Exactly solvable pieces for the mixed-spin (3/2, 5/2) Heisenberg model on the pendant-spin ruby lattice, J = (1, 3/4, 1)

Spins 3/2 (A sites) and 5/2 (B sites) sit on the infinite ruby lattice with one extra site hanging from every site. Its 2D cell has twelve sites (A1 to A6, B1 to B6), and A4(0,1) is A4 shifted by (0,1) cells. Each cell's 18 bonds form three symmetry classes:
class 1, J₁ = 1: A1–A3, A1–A6, A2–A4, A2–A5, A3–A6, A4–A5 (making triangles)
class 2, J₂ = 3/4: A1–A2, A1–A4(0,1), A2–A3(−1,0), A3–A5(0,1), A4–A6(−1,0), A5–A6 (making hexagons)
class 3, J₃ = 1: A1–B1, A2–B2, A3–B6, A4–B3, A5–B4, A6–B5 (to the pendant sites, making dimers)
H = Σ J Sᵢ·Sⱼ counts each bond once, with ħ = 1. Bound the ground-state energy per site, e.

Decimal bounds are rounded outwards (lower ones down, upper ones up). Gaps and percentages come from the printed numbers.

Let cₖ be the mean of ⟨S·S⟩ over class k. The classes have 1/2, 1/2 and 1/2 bonds per site, so e = (1/2)c₁ + (3/8)c₂ + (1/2)c₃. An operator inequality on a small piece, averaged over its symmetry copies, constrains c₁, c₂ and c₃ in any state. Minimizing e under such constraints gives a lower bound. A piece's sites are numbered as listed, and a sum of spins shares its letter with its quantum number.

Single bonds allow −15/4 ≤ c₁, c₂ ≤ 9/4 for spins 3/2 and 3/2 and −21/4 ≤ c₃ ≤ 15/4 for spins 3/2 and 5/2, so e ≥ −189/32, with the optimum c = (−15/4, −15/4, −21/4).

Stars.
(a) On the two-arm star {A1, A3, B1}, K = S₂+S₃ and T = S₁+K give S₁·K = (1/2)T(T+1) − (1/2)K(K+1) − 15/8, with minimum −15/2 at (K, T) = (4, 5/2) (next −6 at (3, 3/2), then −9/2 at (2, 1/2)). Its bonds 1–2 (class 1) and 1–3 (class 3) give c₁ + c₃ ≥ −15/2, which the last optimum's −9 violates.
(b) On the three-arm star {A1, A2, A4(0,1), B1}, K = S₂+S₃+S₄ and T = S₁+K give S₁·K = (1/2)T(T+1) − (1/2)K(K+1) − 15/8, with minimum −39/4 at (K, T) = (11/2, 4) (next −33/4 at (9/2, 3), then −27/4 at (7/2, 2)). Its bonds 1–2, 1–3 (class 2) and 1–4 (class 3) give 2c₂ + c₃ ≥ −39/4, which the last optimum's −51/4 violates.
(c) The three-arm star {A1, A3, A6, B1} has the levels of (b). Its bonds 1–2, 1–3 (class 1) and 1–4 (class 3) give 2c₁ + c₃ ≥ −39/4, which the last optimum's −51/4 violates.
By (a), (b) and (c), e = (1/8)(c₁ + c₃) + (3/16)(2c₂ + c₃) + (3/16)(2c₁ + c₃) ≥ −15/16 − 117/64 − 117/64 = −147/32, now at c = (−9/4, −9/4, −21/4).

Simplices.
(d) On the triangle {A1, A3, A6}, T = S₁+S₂+S₃ gives S₁·S₂ + S₁·S₃ + S₂·S₃ = (1/2)T(T+1) − 45/8, with minimum −21/4 at T = 1/2 (next −15/4 at 3/2, then −5/4 at 5/2). Its three bonds of class 1 give 3c₁ ≥ −21/4, which the last optimum's −27/4 violates.
By c₃ ≥ −21/4, (b) and (d), e = (5/16)c₃ + (3/16)(2c₂ + c₃) + (1/6)(3c₁) ≥ −105/64 − 117/64 − 7/8 = −139/32, now at c = (−7/4, −9/4, −21/4).

Complete multipartite pieces gain nothing, as c = (−7/4, −9/4, −21/4) still satisfies the one inequality kept for these pieces: 2c₁ + 2c₂ ≥ −12, from equal weights on the square {A1, A5, A2, A6} (opposite corners first).

Pieces with weighted inner bonds.
(e) On the tailed triangle {A1, B1, A3, A6}, K = S₃+S₄, L = S₂+K and T = S₁+L give 4S₁·L + 3S₃·S₄ = 2T(T+1) − 2L(L+1) + (3/2)K(K+1) − 75/4, with minimum −141/4 at (K, L, T) = (1, 7/2, 2) and (2, 9/2, 3) (next −129/4 at (0, 5/2, 1) and (3, 11/2, 4)). Its bonds 1–3, 1–4, 3–4 (class 1) and 1–2 (class 3), counted with their weights, give 11c₁ + 4c₃ ≥ −141/4, which the last optimum's −161/4 violates.
By c₃ ≥ −21/4, (b) and (e), e = (23/176)c₃ + (3/16)(2c₂ + c₃) + (1/22)(11c₁ + 4c₃) ≥ −483/704 − 117/64 − 141/88 = −1449/352, now at c = (−57/44, −9/4, −21/4).

Trial states give upper bounds.
Point the spins in a plane, with A1 at 0°, A2 at 180°, A3 at 120°, A4 at 300°, A5 at 60°, A6 at 240°, B1 at 180°, B2 at 0°, B3 at 120°, B4 at 240°, B5 at 60°, B6 at 300°, and turn them by 120° and 240° per cell along the two axes. Then c₁ = (9/4)cos 120°, c₂ = (9/4)cos 180° and c₃ = (15/4)cos 180°, so e ≤ −105/32 = −3.28125.
Put A2, A6, B1, B3, B4 and B6 down and A1, A3, A4, A5, B2 and B5 up, reversing with each step along the second axis. Then 4 of 6, 6 of 6 and 6 of 6 bonds are antiparallel, so c = (−3/4, −9/4, −15/4) and e ≤ −99/32 = −3.09375.
On each antiparallel bond, with i up and j down, now apply exp(−2iθ SˣᵢSʸⱼ), and write s = sin θ, u = cos θ. These gates commute, and a partner of spin S shortens a site's mean spin by u^(2S). Summing 2S over a site's partners gives m = 14 (A1, A3, A4, A5), 17 (A2, A6) and 3 (B1, B2, B3, B4, B5, B6). With g = uᵐ⁻¹, a gated bond's ⟨S·S⟩ is multiplied by gᵢgⱼ + s(gᵢ + gⱼ), and any other's by u^(2S) for each partner that its ends don't share:
  c₁ = (3/4)u²² − (3/2)u²⁹ − (3/2)su¹³ − (3/2)su¹⁶
  c₂ = −(3/4)u²⁶ − (3/2)u²⁹ − 3su¹³ − (3/2)su¹⁶
  c₃ = −(5/2)u¹⁵ − (5/4)u¹⁸ − (15/4)su² − (5/2)su¹³ − (5/4)su¹⁶
At s = 0.1, c ≈ (−0.90401, −2.37417, −4.18116) and e ≤ −3.4328.
Or isolate the bonds {A1, B1}, {A2, B2}, {A3, B6}, {A4, B3}, {A5, B4} and {A6, B5}, repeated in every cell. Rotation-averaged ground states make all other bonds vanish. So e ≤ (−6 × 21/4)/12 = −21/8 = −2.625.

Each row keeps the pieces above it, except in the last column. Gaps run from the exact fractions above to the −3.4328 of the gated state, relative to its magnitude.
pieces added | inequalities kept for these pieces (the strongest for each left side) | e ≥ | gap | e ≥ from these and single bonds
single bonds | 6 | −5.9063 | 72% | −5.9063
stars | 13 | −4.5938 | 34% | −4.5938
simplices | 1 | −4.3438 | 27% | −4.9063
complete multipartite pieces | 1 | −4.3438 | 27% | −5.3438
pieces with weighted inner bonds | 32 | −4.1165 | 20% | −4.1250
The last column also rests on:
  5c₁ + 4c₂ + 2c₃ ≥ −105/4, from weights 2 (1–2, 1–3, 1–4, 1–5, 1–6) and 1 (5–6) on the 6-site piece {A1, A2, A4(0,1), B1, A3, A6}
  11c₁ + 8c₂ + 4c₃ ≥ −213/4, from weights 4 (1–2, 1–3, 1–4, 1–5, 1–6) and 3 (5–6) on the 6-site piece {A1, A2, A4(0,1), B1, A3, A6}
  for simplices, e = (3/8)c₂ + (1/2)c₃ + (1/6)(3c₁) ≥ −45/32 − 21/8 − 7/8 = −157/32
  for complete multipartite pieces, e = (1/8)c₁ + (1/2)c₃ + (3/16)(2c₁ + 2c₂) ≥ −15/32 − 21/8 − 9/4 = −171/32
  for pieces with weighted inner bonds, e = (5/16)c₃ + (1/32)(5c₁ + 4c₂ + 2c₃) + (1/32)(11c₁ + 8c₂ + 4c₃) ≥ −105/64 − 105/128 − 213/128 = −33/8
Of the inequalities kept in all rows together, 39 aren't printed above, as no bound in the table needs them.

So −4.1165 ≤ e ≤ −3.4328. The gated state leaves slack 1.0688 in c₃ ≥ −21/4, 0.8205 in (b) and 8.5813 in (e). Multiplied by 23/176, 3/16 and 1/22, that is 20%, 23% and 57% of the gap of 0.6837. With e ≤ −3.4328, single bonds and the lettered inequalities force −1.750 ≤ c₁ ≤ 0.072; −3.708 ≤ c₂ ≤ −0.426; c₃ ≤ −2.334.

Varying J₃ alone also uses:
  2c₂ ≥ −6, from equal weights on the two-arm star {A1, A2, A4(0,1)}
  11c₁ + 8c₂ ≥ −153/4, from weights 4 (1–2, 1–3, 1–4, 1–5) and 3 (4–5) on the 5-site piece {A1, A2, A4(0,1), A3, A6}
  11c₁ + 8c₂ + 4c₃ ≥ −213/4, as above
The bound is then a broken line:
J₃ | optimal c | e ≥
0 to 3/8 | (−57/44, −3, −15/4) | −39/22 − (15/8)J₃
3/8 to 2 | (−57/44, −9/4, −21/4) | −525/352 − (21/8)J₃